Choosing N-representability conditions beyond P, Q and G: 10 electrons in 8 orbitals of the molecule CN(C)[SiH]=O with its Si–O bond stretched to 2.70 Å

The molecule C₂H₇NOSi (SMILES CN(C)[SiH]=O, with its heavy atoms numbered from the left), with its Si–O bond stretched from 1.51 to 2.70 Å. Its heavy atoms lie in the xy plane. Bond lengths in Å: N–Si 1.70; Si–H12 1.45. We keep 10 electrons in 8 delocalized RHF/6-31G orbitals, named by their main parts, and freeze the other 38. Filled in the mean field: 1 = s(O), 2 = sp(Si) + σ(Si–H12), 3 = pz(O), 4 = p(O), 5 = sp(Si) − σ(Si–H12). Empty: 6 = πz*(N–Si), 7 = σ*(Si–O), 8 = σ*(Si–H12).

H = Σ h_pq E_pq + ½ Σ (pq|rs)(E_pq E_rs − δ_qr E_ps), where E_pq = a_p†a_q + b_p†b_q, and a and b annihilate up and down electrons. Our bounds are for this finite model, defined by these rounded integrals, with h_pq = h_qp, (pq|rs) = (qp|rs) = (rs|pq) and all others zero. Repulsion integrals under 15 were replaced by their mean field. All energies are in millihartree.
h11 = −5542, h22 = −2728, h33 = −4870, h44 = −4865, h55 = −2993, h66 = −2194, h77 = −4650, h88 = −2061, h12 = 87, h15 = 176, h17 = 150, h18 = −96, h25 = −221, h27 = 76, h28 = −13, h36 = −172, h48 = 91, h57 = 704, h58 = −52, h78 = 362
(11|11) = 785, (11|22) = 166, (11|33) = 756, (11|44) = 754, (11|55) = 288, (11|66) = 181, (11|77) = 701, (11|88) = 182, (22|22) = 514, (22|33) = 164, (22|44) = 165, (22|55) = 328, (22|66) = 324, (22|77) = 201, (22|88) = 465, (33|33) = 784, (33|44) = 705, (33|55) = 278, (33|66) = 179, (33|77) = 656, (33|88) = 179, (44|44) = 781, (44|55) = 278, (44|66) = 178, (44|77) = 655, (44|88) = 180, (55|55) = 378, (55|66) = 309, (55|77) = 309, (55|88) = 329, (66|66) = 357, (66|77) = 206, (66|88) = 317, (77|77) = 681, (77|88) = 213, (88|88) = 463
(13|13) = 154, (14|14) = 153, (15|15) = 22, (17|17) = 137, (25|25) = 65, (26|26) = 39, (28|28) = 93, (34|34) = 39, (37|37) = 35, (47|47) = 35, (56|56) = 31, (57|57) = 69, (58|58) = 54, (68|68) = 20, (78|78) = 25
(11|12) = −18, (11|15) = −40, (11|17) = −17, (11|18) = 20, (11|25) = 45, (11|27) = −20, (11|36) = 35, (11|48) = −19, (11|57) = −157, (11|78) = −82, (22|25) = −71, (22|28) = −29, (22|57) = 65, (22|58) = 61, (22|78) = 55, (33|12) = −17, (33|15) = −38, (33|17) = −18, (33|18) = 19, (33|25) = 43, (33|27) = −17, (33|36) = 37, (33|48) = −17, (33|57) = −144, (33|78) = −76, (44|12) = −17, (44|15) = −38, (44|17) = −18, (44|18) = 19, (44|25) = 43, (44|27) = −17, (44|36) = 32, (44|48) = −20, (44|57) = −143, (44|78) = −76, (55|15) = 16, (55|17) = −22, (55|25) = 31, (55|27) = 16, (55|57) = 30, (55|58) = −24, (66|15) = 15, (66|17) = −15, (66|25) = 19, (66|27) = 23, (66|28) = 41, (66|57) = 48, (66|58) = −15, (66|78) = 15, (77|15) = −28, (77|17) = −25, (77|18) = 18, (77|25) = 43, (77|27) = −15, (77|36) = 28, (77|48) = −15, (77|57) = −137, (77|78) = −74, (88|17) = −16, (88|25) = −64, (88|28) = −45, (88|57) = 58, (88|58) = 48, (88|78) = 47
(15|17) = −46, (15|57) = 19, (17|18) = −19, (25|27) = 22, (25|28) = 45, (25|58) = −42, (25|78) = −23, (26|56) = 23, (26|68) = 23, (27|28) = 25, (27|58) = −15, (28|58) = −42, (28|78) = −15, (57|78) = 29, (58|78) = 22

How cheaply can we bound the energy E of the lowest singlet to within 4? The variational 2-RDM (two-electron reduced density matrix) lower bound, or bootstrap, is a semidefinite program. Its unknowns are the one- and two-body moments (expectation values), and it minimizes ⟨H⟩ under conditions that the true state meets. The moments that it finds, the minimizer, need not be those of any state. They can be taken real, and averaged over spin rotations and the changes of orbitals' signs that leave H unchanged. We start with the sum rules ⟨N⟩ = 10, ⟨E_pq N⟩ = 10⟨E_pq⟩ and ⟨S²⟩ = 0, and with ⟨O†O⟩ ≥ 0 for every O that removes two electrons (the P condition), adds two (Q) or moves one (G). At each step we try further conditions, going on to larger ones, up to a limit, if none gains much. We shortlist them by their results, and from that list keep the cheapest that meets the target, or else the cheapest that gains at least nine tenths as much as the best.

For orbital 1, say, α1 = a1†a1, β1 = b1†b1, α1′ = 1 − α1, n1 = E11, m1 = 2 − n1, and S1 is its spin. A configuration lists the number of electrons in each orbital. The upper bound comes from a truncated configuration-interaction (CI) trial state, here CISD (up to two electrons moved from 22222000), at −24134.63. Its main configurations, with their weights rounded down, are 22222000 92.1%, 22202020 2.4%, 22022020 2.4%, 22220020 0.69%, 20222002 0.33%, 22220200 0.29%. We build several such states with the help of full CI, which is affordable here, and pick one with a small error. Full CI also guides the search, by showing how much is left to gain. Numbers are computed in floating point unless they are called proved. Proved bounds are rounded outwards. Unproved energies and gains can be off by 1 in their last digit, as we round them so that they add up. Working uses the printed numbers, an expectation value given without working uses the unrounded moments, and a 0 may be a small number rounded.

Step 1. P, Q and G give −24169.38, which leaves a gap of 34.75. We show a few of the moments, rounded, in units of 10⁻⁴. We mostly pick ones that differ a lot from the trial state's, or that a test below depends on.
moment | meaning | trial state | minimizer
n6 | electrons in πz*(N–Si) | 133 | 3424
m2n7 | holes in orbital 2 times electrons in σ*(Si–O) | 25 | 703
m2n8 | holes in orbital 2 times electrons in σ*(Si–H12) | 205 | 566
m5n6 | holes in orbital 5 times electrons in πz*(N–Si) | 166 | 3375
m5n7 | holes in orbital 5 times electrons in σ*(Si–O) | 321 | 5562
S3·S6 | spin correlation of pz(O) and πz*(N–Si) | −3 | −2148
E75 | an electron from orbital 5 to σ*(Si–O) | −645 | −2136
Against the trial state, the minimizer changes the terms of H that move no electrons by +108.8. Among the others, it saves most on moving an electron from orbital 5 to σ*(Si–O) (−87.0).
With K = n6 + n7 + n8 electrons excited, ⟨K(K − 1)⟩/⟨K⟩ would be 1 for double excitations alone. It is 0.98 in the trial state and 1.41 in the minimizer, whose excitations come in larger bunches.

Erdahl's T1 condition is ⟨O†O + OO†⟩ ≥ 0 for any sum O of products of three annihilators. The three-body terms cancel. T2 is like T1, but for products of a creator followed by two annihilators. The negative eigenvalues of the whole T1 matrix, over spin orbitals, add up to −6401 in those units, with most weight on products of the orbitals 567 (10%), 556 (9%), 268 (8%) and 278 (8%). Those of T2 add up to −37762, led by 7†56 (5%), 5†37 (4%), 3†56 (3%) and 3†57 (3%).

To find the numbered tests, we scan thousands of simple inequalities at the minimizer, and pick a few that it breaks, favouring short ones with a large estimated gain. For contrast, we sometimes add one that it meets.

(1) X = α7 + α8 − α2′ takes integer values, so X(X − 1) ≥ 0.
⟨½X(X − 1)⟩ = ⟨α2′ − α2′α7 − α2′α8 + α7α8⟩ = 220 − 197 − 137 + 65 = −49, which is impossible. The trial state gives 23.5. Mixing in 49/72.5 ≈ 68% of the trial state would repair it, so alone it can close at most that much of the gap.

(2) This tests the amplitude for moving an electron from orbital 5 to σ*(Si–O) with the T1 operators u = a5b5a6, v = a5b6a7 and w = b5a6a7, writing (u,v) for ⟨u†v + vu†⟩.
(u,u) = ⟨α5β5α6 + α5′β5′α6′⟩ = ⟨α6 + α5′β5′ − α5′α6 − β5′α6⟩ = 1712 + 666 − 646 − 1042 = 690
(v,v) = ⟨α5β6α7 + α5′β6′α7′⟩ = ⟨α5′ − α5′β6 − α5′α7 + β6α7⟩ = 1881 − 1042 − 1849 + 1130 = 120
(w,w) = ⟨β5α6α7 + β5′α6′α7′⟩ = ⟨β5′ − β5′α6 − β5′α7 + α6α7⟩ = 1881 − 1042 − 932 + 722 = 629
(u,v) = ⟨a7†b6†b5a6⟩ = −83
(u,w) = ⟨−a7†a5β5′ + a7†a5α6⟩ = −639 + (−253) = −892
(v,w) = ⟨−a5†b6†b5a6⟩ = 396
For O = u − v + w, (O,O) = 690 + 120 + 629 − 2(−83) + 2(−892) − 2(396) = −971, which is impossible. The trial state gives 111.

T2′ extends T2 by letting each of its two squares add its own single annihilators, on any of the same orbitals, to O. Braces limit O to some orbitals. Three sets in braces give the orbitals for each of O's three factors. Doublet or quartet limits O to that spin. We can ask that a few orbitals have a positive reduced density matrix, with only the electron numbers and spins that the other orbitals can complete. Its higher moments are new unknowns, shared with any other condition on those orbitals.
A condition's cost is its number of Lagrange multipliers: one for an equation or inequality, and r(r + 1)/2 for each spin block with r rows, which makes 6304 for P, Q and G. Its least eigenvalue is that of its matrix at the current minimizer, in the moments' units, with a row for each distinct product of operators. Its gain is the rise in the bound when we add it and solve again. A density matrix has a row for each allowed state. Higher moments are chosen to make the least eigenvalue as large as possible, even where kept conditions share them.
To search for good orbitals for a type of condition, we estimate the gains of many choices, solve with up to three of the most promising, and list the best. Other candidates may just take the orbitals of a numbered test. In all we solve with 11 conditions, and list 8.
condition | cost | least eigenvalue | gain
(1) alone | 1 | – | 0.25
T1 on {5,6,7} | 37 | −372 | 1.77
(1) for every choice of orbitals | 56 | – | 0.29
T2′ on {5,7}†{3,6}{5,7} | 336 | −557 | 2.16
T2 on {5,7}†{3,6}{2,5,7} | 378 | −509 | 2.64
T2 on {5,6,7} | 423 | −469 | 1.67
density matrix of {2,5,6,7} | 902 | −12 | 12.95
quartet T2 on {2,3,5,6,7} | 1275 | −489 | 3.91
We keep the density matrix of {2,5,6,7}, and the gap falls to 21.80.

Step 2.
moment | meaning | trial state | minimizer
n6 | electrons in πz*(N–Si) | 133 | 3514
m2n6 | holes in orbital 2 times electrons in πz*(N–Si) | 94 | 642
m2n8 | holes in orbital 2 times electrons in σ*(Si–H12) | 205 | 519
S3·S6 | spin correlation of pz(O) and πz*(N–Si) | −3 | −2243
E75 | an electron from orbital 5 to σ*(Si–O) | −645 | −2600
⟨K(K − 1)⟩/⟨K⟩ is 1.20, against 0.98 in the trial state.

The negative eigenvalues of T1 add up to −4238, led by 268 (13%), 336 (6%), 567 (6%) and 278 (6%). Those of T2 add up to −19541, led by 3†56 (6%), 3†57 (4%), 7†36 (3%) and 5†57 (2%).

(3) This tests the amplitude for moving an electron from σ*(Si–O) to σ*(Si–H12) with the T1 operators u = b2a6a8, v = a2b6a8 and w = b2a6a7.
(u,u) = ⟨β2α6α8 + β2′α6′α8′⟩ = ⟨β2′ − β2′α6 − β2′α8 + α6α8⟩ = 219 − 167 − 138 + 66 = −20, which is already impossible
(v,v) = ⟨α2β6α8 + α2′β6′α8′⟩ = ⟨α2′ − α2′β6 − α2′α8 + β6α8⟩ = 219 − 167 − 122 + 59 = −11, which is already impossible
(w,w) = ⟨β2α6α7 + β2′α6′α7′⟩ = ⟨β2′ − β2′α6 − β2′α7 + α6α7⟩ = 219 − 167 − 124 + 543 = 471
(u,v) = ⟨−a2†b6†b2a6⟩ = 12
(u,w) = ⟨−a8†a7β2′ + a8†a7α6⟩ = −3 + (−133) = −136
(v,w) = 0
For O = 5u − v + w, (O,O) = 25(−20) + (−11) + 471 − 10(12) + 10(−136) − 2(0) = −1520, which is impossible. The trial state gives 88.

(4) X = β6 + β8 − α2′ takes integer values, so X(X − 1) ≥ 0.
⟨½X(X − 1)⟩ = ⟨α2′ − α2′β6 − α2′β8 + β6β8⟩ = 219 − 167 − 138 + 66 = −20, which is impossible. The trial state gives 5.9. So alone it can close at most 20/25.9 ≈ 77% of the gap.

We solve with 13 conditions, and list 10.
condition | cost | least eigenvalue | gain
(4) alone | 1 | – | 0.07
(3) with any coefficients | 6 | −57 | 0.72
T1 on {2}{6}{7,8} | 13 | −64 | 0.90
(4) for every choice of orbitals | 168 | – | 0.08
T2 on {2,5,8} | 423 | −63 | 0.51
T1 on {2,5,6,7,8} | 875 | −89 | 3.81
T2′ on {3,5,7}†{3,6}{3,5,7} | 981 | −291 | 0.90
T2 on {3,5,7}†{3,6}{1,3,5,7} | 1266 | −298 | 1.00
quartet T2 on {3,5,6,7,8} | 1275 | −324 | 1.58
quartet T2 on {2,3,5,6,7} | 1275 | −331 | 1.27
We keep T1 on {2,5,6,7,8}, and the gap falls to 17.99.

Step 3. The unit is now 10⁻³.
moment | meaning | trial state | minimizer
m3 | holes in pz(O) | 49 | 378
n6 | electrons in πz*(N–Si) | 13 | 327
S3·S6 | spin correlation of pz(O) and πz*(N–Si) | 0 | −207
E63 | an electron from pz(O) to πz*(N–Si) | −14 | −55
E75 | an electron from orbital 5 to σ*(Si–O) | −64 | −237

The negative eigenvalues of T1 add up to −306, led by 567 (10%), 358 (6%), 268 (6%) and 336 (6%). Those of T2 add up to −1281, led by 3†56 (8%), 3†57 (4%), 5†57 (3%) and 7†36 (3%).

We solve with 26 conditions, and list 12. From a long list like this one we also drop some at random, but never the best of all.
condition | cost | least eigenvalue | gain
T2 on {3,5,7}†{3,6}{1,3,5,7} | 1266 | −25 | 0.75
quartet T2 on {3,5,6,7,8} | 1275 | −27 | 1.08
quartet T2 on {1,3,5,6,7} | 1275 | −27 | 1.16
T2′ on {3,5,6,7}†{3,5}{3,6,7} | 1588 | −30 | 0.68
T1 on {2,3,5,6,7,8} | 2695 | −21 | 1.62
T1 on {3,5,6}{2,6,7,8}{1,2,3,5,7} | 3625 | −18 | 1.70
T1 on {1,2,3,5,6,7,8} | 6958 | −22 | 2.27
T2 on {3,5,6,7,8}†{3,5,6,7}{3,5,6,7,8} | 8535 | −41 | 1.50
T2 on {3,4,5,6,7} | 9150 | −41 | 2.47
T2′ on {2,5,6,7,8} | 10455 | −9.1 | 3.79
all of T1 | 15792 | −25 | 2.87
T2 on {3,4,5,6,7,8}†{4,5,7,8}{3,4,5,6,7,8} | 22098 | −31 | 3.70
We keep T2′ on {2,5,6,7,8}, and the gap falls to 14.20.

Step 4.
moment | meaning | trial state | minimizer
m3 | holes in pz(O) | 49 | 488
n6 | electrons in πz*(N–Si) | 13 | 432
S3·S6 | spin correlation of pz(O) and πz*(N–Si) | 0 | −281
E63 | an electron from pz(O) to πz*(N–Si) | −14 | −107
E75 | an electron from orbital 5 to σ*(Si–O) | −64 | −291
Against the trial state, the minimizer changes the terms of H that move no electrons by +130.9. Among the others, it saves most on moving an electron from orbital 5 to σ*(Si–O) (−106.2).

The negative eigenvalues of T1 add up to −292, led by 268 (10%), 567 (8%), 358 (6%) and 336 (6%). Those of T2 add up to −1003, led by 3†56 (9%), 7†36 (5%), 3†57 (4%) and 5†33 (4%).

(5) Let F be the part of H on pz(O) and σ*(Si–O), with the mean field of electrons outside (2 in orbital 1, 2 in orbital 2, 2 in orbital 4, 2 in orbital 5), which makes h33 = −1257, h77 = −1159 and h37 = 0.
Diagonalizing it for each number of electrons and spin that can occur there, and rounding down to eighths, shows that F is at least: (0, 0) 0, (1, ½) −1257, (2, 0) −1741.75, (2, 1) −1795, (3, ½) −1617, (4, 0) −813.
With X = n3 + n7 − 2 and T = S3 + S7, it follows that F ≥ L = −1741.75 − 182 X + 323 X² − 27 T². This is a subsystem constraint.
As plain numbers, the minimizer has ⟨F⟩ = −1639.67, ⟨X⟩ = 0.018, ⟨X²⟩ = 0.3762 and ⟨T²⟩ = 0.6454, so ⟨F − L⟩ = −1639.67 + 1741.75 + 182(0.018) − 323(0.3762) + 27(0.6454) ≈ 1.27, so it holds. The trial state gives 3.18.

We solve with 10 conditions, and list 8.
condition | cost | least eigenvalue | gain
density matrix of {3,7} | 15 | −0.03 | 0.00
density matrix of {3,5,6,7} | 902 | −1.1 | 3.04
T2 on {3,5,6,7} | 2380 | −39 | 0.63
all of T1 | 15792 | −21 | 2.49
T2 on {3,4,5,6,7,8}†{4,5,7,8}{3,4,5,6,7,8} | 22098 | −18 | 1.40
T2′ on {3,4,5,6,7,8}†{3,5,7,8}{3,4,5,6,7} | 23271 | −48 | 3.13
T2′ on {1,3,5,6,7,8} | 30201 | −48 | 2.72
T2 on {2,3,4,5,6,7,8}†{3,5,6,7,8}{2,3,4,5,7,8} | 57456 | −45 | 4.72
We keep T2 on {2,3,4,5,6,7,8}†{3,5,6,7,8}{2,3,4,5,7,8}, and the gap falls to 9.48.

Step 5. The unit is now 10⁻⁴.
moment | meaning | trial state | minimizer
m3 | holes in pz(O) | 491 | 3222
n6 | electrons in πz*(N–Si) | 133 | 2900
S3·S6 | spin correlation of pz(O) and πz*(N–Si) | −3 | −1811
E63 | an electron from pz(O) to πz*(N–Si) | −141 | −1431
E75 | an electron from orbital 5 to σ*(Si–O) | −645 | −2250

The negative eigenvalues of T1 add up to −413, led by 268 (18%), 166 (15%), 156 (8%) and 258 (7%). Those of T2 add up to −1648, led by 1†15 (6%), 3†16 (5%), 1†16 (4%) and 1†17 (4%).

condition | cost | least eigenvalue | gain
quartet T1 | 1596 | −13 | 0.15
all of T1 | 15792 | −40 | 0.83
quartet T2 | 25200 | −29 | 0.98
We keep quartet T2, and the gap falls to 8.50.

Step 6.
moment | meaning | trial state | minimizer
m3 | holes in pz(O) | 491 | 3176
n6 | electrons in πz*(N–Si) | 133 | 2814
S3·S6 | spin correlation of pz(O) and πz*(N–Si) | −3 | −1747
E63 | an electron from pz(O) to πz*(N–Si) | −141 | −1435
E75 | an electron from orbital 5 to σ*(Si–O) | −645 | −2243

The negative eigenvalues of T1 add up to −215, led by 268 (34%), 258 (10%), 166 (8%) and 278 (8%). Those of T2 add up to −478, led by 4†44 (8%), 4†47 (6%), 1†15 (4%) and 5†57 (3%).

condition | cost | least eigenvalue | gain
quartet T2 on {1,2,3,4,5,6,7} | 10878 | 0.39 | 0.00
all of T1 | 15792 | −15 | 0.43
T2′ on {1,2,3,5,6}†{1,5,7,8}{1,2,5,6,7} | 16850 | −21 | 0.45
T2 on {1,2,4,5,6,7,8}†{1,2,4,5,7}{1,4,5,6,7,8} | 57456 | −28 | 0.25
We keep all of T1, and the gap falls to 8.07.

Step 7.
moment | meaning | trial state | minimizer
m3 | holes in pz(O) | 491 | 2913
n6 | electrons in πz*(N–Si) | 133 | 2542
S3·S6 | spin correlation of pz(O) and πz*(N–Si) | −3 | −1576
E63 | an electron from pz(O) to πz*(N–Si) | −141 | −1324
E75 | an electron from orbital 5 to σ*(Si–O) | −645 | −2083
Against the trial state, the minimizer changes the terms of H that move no electrons by +78.4. Among the others, it saves most on moving an electron from orbital 5 to σ*(Si–O) (−63.5).

The negative eigenvalues of T2 add up to −379, led by 4†44 (9%), 4†47 (6%), 5†45 (4%) and 5†57 (4%).

We solve with 4 conditions, and list 3.
condition | cost | least eigenvalue | gain
density matrix of {3,4,5,7} | 902 | −0.86 | 1.71
T2′ on {1,2,5,6,8}†{1,5,6,7}{2,5,7,8} | 13773 | −15 | 0.38
T2′ on {1,2,3,5,6}†{1,5,7,8}{1,2,5,6,7} | 16850 | −15 | 0.35
We keep the density matrix of {3,4,5,7}, and the gap falls to 6.36.

Step 8.
moment | meaning | trial state | minimizer
m3 | holes in pz(O) | 491 | 2228
n6 | electrons in πz*(N–Si) | 133 | 1899
S3·S6 | spin correlation of pz(O) and πz*(N–Si) | −3 | −1127
E63 | an electron from pz(O) to πz*(N–Si) | −141 | −1409
E75 | an electron from orbital 5 to σ*(Si–O) | −645 | −1726

The negative eigenvalues of T2 add up to −356, led by 1†55 (4%), 1†15 (4%), 5†45 (3%) and 4†44 (3%).

condition | cost | least eigenvalue | gain
quartet T2 on {1,2,3,4,5,6,7} | 10878 | 0.34 | 0.00
T2′ on {1,2,5,6,8}†{1,5,6,7}{2,5,7,8} | 13773 | −17 | 0.31
T2′ on {1,2,3,5,6,7,8}†{2,4,5,6,7}{2,4,5,7,8} | 37950 | −17 | 0.88
We keep T2′ on {1,2,3,5,6,7,8}†{2,4,5,6,7}{2,4,5,7,8}, and the gap falls to 5.48.

We stop here, at our limit of eight steps.

These eight additions cost 149532, and fall short of the target. Leaving out each addition in turn would lose 1.01, 0.00, 0.10, 0.34, 0.04, 0.19, 1.65 and 0.88. For comparison, P, Q and G would leave 22.43 with all of T1 at a cost of 15792, or 12.70 with all of T2′ at a cost of 164856.

For the conditions that we kept, the Lagrange multipliers write H as a constant plus terms with nonnegative expectation values (a sum-of-squares certificate, too long to print). Rounding them and the trial state, checking in exact arithmetic and rounding the result outwards proves −24140.12 ≤ E ≤ −24134.62.
Evaluating the certificate in the trial state shows where the remaining gap is, rounded so as to add up: 0.34 in P, 0.83 in Q, 0.40 in G, 0.33 in the density matrix of {2,5,6,7}, 0.20 in T2′ on {2,5,6,7,8}, 0.85 in T2 on {2,3,4,5,6,7,8}†{3,5,6,7,8}{2,3,4,5,7,8}, 0.10 in quartet T2, 0.24 in all of T1, 0.79 in the density matrix of {3,4,5,7} and 1.40 in T2′ on {1,2,3,5,6,7,8}†{2,4,5,6,7}{2,4,5,7,8}. The other condition has under 0.01. Full CI gives −24136.64, so 2.01 of the gap is the trial state's own error.